3-state Potts model on the ABC-stacked triangular lattice, with J₁, J₂, J₃, J₄ and J₅

The infinite ABC-stacked triangular lattice consists of the integer points (x, y, z) with x − y ≡ z mod 3, with metric R² = x² + xy + y² + 4z². Each site has one of 3 colours s, and H = Σ J δ(sᵢ, sⱼ), counting each pair once, with couplings labelled by symmetry class.

class | R² | example | pairs per site
1 | 3 | (0,0,0) to (1,1,0) | 3
2 | 5 | (0,0,0) to (1,0,1) | 3
3 | 8 | (0,0,0) to (0,2,1) | 3
4 | 9 | (0,0,0) to (3,0,0) | 3
5 | 11 | (0,0,0) to (2,1,1) | 6

Bound the ground-state energy per site, E₀, for (J₁, J₂, J₃, J₄, J₅) = (5, −2, 4, 1, 1), (4, 1, −2, 1, 1), (12, 11, −5, −7, −8) and (8, 5, 4, −1, −3).

With spatial averages P = ⟨δ(sᵢ, sⱼ)⟩, the energy per site is E = 3J₁P₁ + 3J₂P₂ + 3J₃P₃ + 3J₄P₄ + 6J₅P₅. An inequality that holds in every state of a small cluster can be averaged over all the cluster's symmetry images. That makes it a linear constraint on these moments in any configuration, periodic or not. Below, a, b, c, … are the values on a cluster's sites, in order, and brackets give the classes of their pairs. Each step adds a constraint that the last optimum violates, and minimizes E again. The steps were picked from a wider search, with the final certificate known.

For (5, −2, 4, 1, 1), E = 15P₁ − 6P₂ + 12P₃ + 3P₄ + 6P₅. Term by term, E ≥ −6 at the moments (P₁, P₂, P₃, P₄, P₅) = (0, 1, 0, 0, 0).
On the triangle a (0,0,0), b (1,1,0), c (1,0,1) [ab in class 1; ac, bc in 2], weights 1, 1, −1 give ⟨Σ N²⟩ = 3 + 2P₁ − 4P₂ ≥ 1, or L₁ = 1 + P₁ − 2P₂ ≥ 0. Here N is the total weight of the sites of one colour, and 3 integers with a given sum have the least Σ N² when as equal as possible. It was −1 at the last optimum; now linear programming gives E ≥ −3 at (0, 1/2, 0, 0, 0).
On the rectangle a (2,−1,0), b (0,0,0), c (2,1,1), d (0,2,1) [ab, cd in 1; ac, bd in 3; ad, bc in 5], unit weights give ⟨Σ N²⟩ = 4 + 4P₁ + 4P₃ + 4P₅ ≥ 4+1+1, or L₂ = −1 + 2P₁ + 2P₃ + 2P₅ ≥ 0. It was −1; now E ≥ 0 at (0, 1/2, 0, 0, 1/2).
On the centred triangle a (0,0,0), b (3,0,0), c (1,1,0), d (0,3,0) [ac, bc, cd in 1; ab, ad, bd in 4], unit weights give ⟨Σ N²⟩ = 4 + 6P₁ + 6P₄ ≥ 4+1+1, or L₃ = −1 + 3P₁ + 3P₄ ≥ 0. It was −1; now E ≥ 1 at (0, 1/2, 0, 1/3, 1/2).
On the tetrahedron a (2,−1,0), b (0,0,0), c (1,1,0), d (1,0,1) [ab, ac, bc in 1; ad, bd, cd in 2], weights 1, 1, 1, −1 give ⟨Σ N²⟩ = 4 + 6P₁ − 6P₂ ≥ 1+1, or L₄ = 1 + 3P₁ − 3P₂ ≥ 0. It was −1/2; now E ≥ 2 at (0, 1/3, 0, 1/3, 1/2).
The certificate is E − 2 = 3L₂ + L₃ + 2L₄ + 6P₃, in which no term is negative. From above, a search of periodic cells suggests colour 1 at (0,0,0), (2,2,0), (3,3,0), (0,1,2); colour 2 at (4,1,0), (0,3,0), (0,2,1), (0,0,3); otherwise colour 3, with periods (1,0,1), (−2,4,0), (7,0,−2) (12-site cell). Per cell 6 of 36, 18 of 36, 0 of 36, 6 of 36 and 24 of 72 pairs are alike, and the moments are (1/6, 1/2, 0, 1/6, 1/3), so E₀ = 2.
Relative to the ordering energy (a uniformly random configuration’s energy minus this one’s), 10 − 2 = 8, the gap went 100%, 63%, 25%, 13%, 0, and dropping one constraint reopens it to 38% (L₂), 13% (L₃) or 13% (L₄). The simpler choice of colour 1 at (0,0,0), (1,0,1); colour 2 at (3,0,0), (1,1,0), (2,1,1); otherwise colour 3, with periods (4,−2,0), (2,2,0), (2,0,2) (8-site cell) has moments (1/6, 5/12, 0, 1/6, 5/12), so the certificate's nonzero terms are L₂ = 1/6 and L₄ = 1/4, and it lies 3·(1/6) + 2·(1/4) = 1 above the lower bound.

For (4, 1, −2, 1, 1), E = 12P₁ + 3P₂ − 6P₃ + 3P₄ + 6P₅. With L₁ to L₄, E ≥ −5 at (0, 0, 1, 1/3, 0).
On the parallelogram a (0,0,0), b (1,1,0), c (0,−1,1), d (1,0,1) [ab, cd in 1; ac, ad, bd in 2; bc in 5], unit weights give ⟨Σ N²⟩ = 4 + 4P₁ + 6P₂ + 2P₅ ≥ 4+1+1, or L₅ = −1 + 2P₁ + 3P₂ + P₅ ≥ 0. It was −1; now E ≥ −4 at (0, 1/3, 1, 1/3, 0).
On (0,0,0), (1,1,0), (0,2,1) [ab in 1; bc in 2; ac in 3], weights 1, 1, −1 give ⟨Σ N²⟩ = 3 + 2P₁ − 2P₂ − 2P₃ ≥ 1, or L₆ = 1 + P₁ − P₂ − P₃ ≥ 0. It was −1/3; now E ≥ −13/5 at (1/5, 1/5, 1, 2/15, 0).
On (0,0,0), (3,0,0), (0,2,1) [ac in 3; ab in 4; bc in 5], weights −1, 1, 1 give ⟨Σ N²⟩ = 3 − 2P₃ − 2P₄ + 2P₅ ≥ 1, or L₇ = 1 − P₃ − P₄ + P₅ ≥ 0. It was −2/15; now E ≥ −2 at (0, 1/3, 2/3, 1/3, 0).
The certificate is E + 2 = (5/2)L₃ + (3/2)L₅ + (3/2)L₆ + (9/2)L₇. Take colour 1 at (0,0,0); colour 2 at (1,0,1); otherwise colour 3, with periods (2,0,−1), (2,−2,1), (0,2,1) (4-site cell). Per cell 2 of 12, 2 of 12, 12 of 12, 2 of 12 and 4 of 24 pairs are alike, and the moments are (1/6, 1/6, 1, 1/6, 1/6), so E₀ = −2.
Relative to the ordering energy, 6 + 2 = 8, the gap went 38%, 25%, 7.5%, 0, and dropping one constraint reopens it to 13% (L₃), 13% (L₅), 4.2% (L₆) or 7.5% (L₇). The simpler choice of colour 1 where 2x + y − 2z ≡ 0 mod 9; colour 2 for 3; otherwise colour 3 (3-site cell) has moments (1/3, 1/3, 2/3, 0, 0), so the certificate's nonzero terms are L₅ = 2/3, L₆ = 1/3 and L₇ = 1/3, and it lies (3/2)·(2/3) + (3/2)·(1/3) + (9/2)·(1/3) = 3 above the lower bound.

For (12, 11, −5, −7, −8), E = 36P₁ + 33P₂ − 15P₃ − 21P₄ − 48P₅. With L₁ to L₇, E ≥ −84 at (0, 0, 1, 1, 1).
On (0,0,0), (−1,2,0), (2,1,1) [ab in 1; ac, bc in 5], weights 1, 1, −1 give ⟨Σ N²⟩ = 3 + 2P₁ − 4P₅ ≥ 1, or L₈ = 1 + P₁ − 2P₅ ≥ 0. It was −1; now E ≥ −258/5 at (1/5, 0, 3/5, 1, 3/5).
On (0,0,0), (3,0,0), (1,0,1) [ac in 2; bc in 3; ab in 4], weights 1, −1, 1 give ⟨Σ N²⟩ = 3 + 2P₂ − 2P₃ − 2P₄ ≥ 1, or L₉ = 1 + P₂ − P₃ − P₄ ≥ 0. It was −3/5; now E ≥ −213/5 at (1/5, 0, 0, 1, 3/5).
On (0,0,0), (0,3,0), (1,0,1) [ac in 2; ab in 4; bc in 5], weights 1, −1, 1 give ⟨Σ N²⟩ = 3 + 2P₂ − 2P₄ − 2P₅ ≥ 1, or L₁₀ = 1 + P₂ − P₄ − P₅ ≥ 0. It was −3/5; now E ≥ −40 at (0, 1/6, 1/2, 2/3, 1/2).
On the tetrahedron a (0,0,0), b (0,3,0), c (1,0,1), d (−1,1,1) [cd in 1; ac, ad in 2; ab in 4; bc, bd in 5], weights 1, −1, 1, 1 give ⟨Σ N²⟩ = 4 + 2P₁ + 4P₂ − 2P₄ − 4P₅ ≥ 1+1, or L₁₁ = 1 + P₁ + 2P₂ − P₄ − 2P₅ ≥ 0. It was −1/3; now E ≥ −38 at (0, 1/6, 5/6, 1/3, 1/2).
On (0,0,0), (2,1,1), (0,2,1) [bc in 1; ac in 3; ab in 5], weights −1, 1, 1 give ⟨Σ N²⟩ = 3 + 2P₁ − 2P₃ − 2P₅ ≥ 1, or L₁₂ = 1 + P₁ − P₃ − P₅ ≥ 0. It was −1/3; now E ≥ −35 at (0, 1/3, 5/9, 7/9, 4/9).
On the tetrahedron a (0,0,0), b (1,1,0), c (−1,2,0), d (0,−1,1) [ab, ac, bc in 1; ad in 2; bd, cd in 5], weights 1, 1, 1, −1 give ⟨Σ N²⟩ = 4 + 6P₁ − 2P₂ − 4P₅ ≥ 1+1, or L₁₃ = 1 + 3P₁ − P₂ − 2P₅ ≥ 0. It was −2/9; now E ≥ −171/5 at (0, 1/5, 3/5, 3/5, 2/5).
On a (2,−1,0), b (0,0,0), c (1,1,0), d (2,1,1), e (0,2,1) [ab, ac, bc, de in 1; cd, ce in 2; ad, be in 3; ae, bd in 5], weights 1, 1, 1, −1, −1 give ⟨Σ N²⟩ = 5 + 8P₁ − 4P₂ − 4P₃ − 4P₅ ≥ 1, or L₁₄ = 1 + 2P₁ − P₂ − P₃ − P₅ ≥ 0. It was −1/5; now E ≥ −33 at (1/9, 1/9, 2/3, 4/9, 4/9).
The certificate is E + 33 = 3L₉ + 18L₁₁ + 6L₁₂ + 6L₁₄. Take colour 1 where y + 2z ≡ 0 mod 4; colour 2 for 3; otherwise colour 3 (4-site cell). Per cell 2 of 12, 2 of 12, 8 of 12, 6 of 12 and 12 of 24 pairs are alike, and the moments are (1/6, 1/6, 2/3, 1/2, 1/2), so E₀ = −33.
Relative to the ordering energy, −5 + 33 = 28, the gap went 182%, 66%, 34%, 25%, 18%, 7.1%, 4.3%, 0, and dropping one constraint reopens it to 2.7% (L₉), 23% (L₁₁), 7.1% (L₁₂) or 4.3% (L₁₄). The simpler choice of colour 1 where y ≡ 0 mod 3; colour 2 for 1; otherwise colour 3 (3-site cell) has moments (0, 1/3, 1/3, 1, 1/3), so the certificate's nonzero term is L₁₂ = 1/3, and it lies 6·(1/3) = 2 above the lower bound.

For (8, 5, 4, −1, −3), E = 24P₁ + 15P₂ + 12P₃ − 3P₄ − 18P₅. With L₁ to L₁₄, E ≥ −90/13 at (2/39, 5/39, 0, 11/39, 20/39).
On the rectangle a (0,0,0), b (1,1,0), c (−1,1,1), d (0,2,1) [ab, cd in 1; ac, bd in 2; ad, bc in 3], unit weights give ⟨Σ N²⟩ = 4 + 4P₁ + 4P₂ + 4P₃ ≥ 4+1+1, or L₁₅ = −1 + 2P₁ + 2P₂ + 2P₃ ≥ 0. It was −25/39; now E ≥ −7/2 at (1/6, 1/3, 0, 2/3, 7/12).
On the sites of L₇, weights 1, −1, 1 give ⟨Σ N²⟩ = 3 + 2P₃ − 2P₄ − 2P₅ ≥ 1, or L₁₆ = 1 + P₃ − P₄ − P₅ ≥ 0. It was −1/4; now E ≥ −17/5 at (2/15, 4/15, 1/10, 8/15, 17/30).
On a (0,0,0), b (1,1,0), c (−1,2,0), d (1,0,1), e (0,2,1) [ab, ac, bc, de in 1; ad, bd, be, ce in 2; ae, cd in 3], unit weights give ⟨Σ N²⟩ = 5 + 8P₁ + 8P₂ + 4P₃ ≥ 4+4+1, or L₁₇ = −1 + 2P₁ + 2P₂ + P₃ ≥ 0. It was −1/10; now E ≥ −11/4 at (1/6, 1/3, 0, 5/12, 7/12).
On a (0,0,0), b (−1,2,0), c (0,3,0), d (1,0,1), e (−1,1,1), f (2,1,1) [ab, bc, de, df in 1; ad, ae, be in 2; bd, cf in 3; ac, ef in 4; af, bf, cd, ce in 5], weights 1, 1, −1, 1, 1, −1 give ⟨Σ N²⟩ = 6 + 6P₂ + 4P₃ − 4P₄ − 8P₅ ≥ 1+1, or L₁₈ = 2 + 3P₂ + 2P₃ − 2P₄ − 4P₅ ≥ 0. It was −1/6; now E ≥ −5/2 at (1/6, 1/3, 0, 1/3, 7/12).
On a (0,0,0), b (1,1,0), c (−1,2,0), d (0,3,0), e (1,0,1), f (−1,1,1), g (0,2,1) [ab, ac, bc, bd, cd, ef, eg, fg in 1; ae, af, be, bg, cf, cg, dg in 2; ag, bf, ce in 3; ad in 4; de, df in 5], weights 1, 1, 1, −1, 1, 1, 1 give ⟨Σ N²⟩ = 7 + 8P₁ + 10P₂ + 6P₃ − 2P₄ − 4P₅ ≥ 4+4+1, or L₁₉ = −1 + 4P₁ + 5P₂ + 3P₃ − P₄ − 2P₅ ≥ 0. It was −1/6; now E ≥ −2 at (1/6, 1/3, 0, 1/6, 7/12).
The certificate is E + 2 = 4L₈ + 2L₁₃ + L₁₇ + 3L₁₉ + 2P₃. Take colour 1 at (0,0,0), (−2,1,0), (1,0,1), (2,1,1); colour 2 at (0,3,0), (−2,0,1), (2,0,2), (0,1,2); otherwise colour 3, with periods (3,−2,−1), (1,2,−1), (5,0,2) (12-site cell). Per cell 6 of 36, 12 of 36, 0 of 36, 6 of 36 and 42 of 72 pairs are alike, which matches the optimum, so E₀ = −2.
Relative to the ordering energy, 10 + 2 = 12, the gap went 41%, 13%, 12%, 6.3%, 4.2%, 0, and dropping one constraint reopens it to 3.9% (L₈), 4.2% (L₁₃) or 4.2% (L₁₉). Dropping just L₁₇ costs nothing. For general couplings the multipliers are J₂ + 5J₄ − J₁ − 4J₅ on L₈, J₁ − J₂ − 2J₄ + J₅ on L₁₃, (J₁ + 2J₂ + 13J₄ + J₅)/2 on L₁₇, −3J₄ on L₁₉ and (6J₃ + 5J₄ − J₁ − 2J₂ − J₅)/2 on P₃. Varying J₃ alone, the proof holds for J₃ ≥ 10/3.

The searches whose results were kept took 1 s.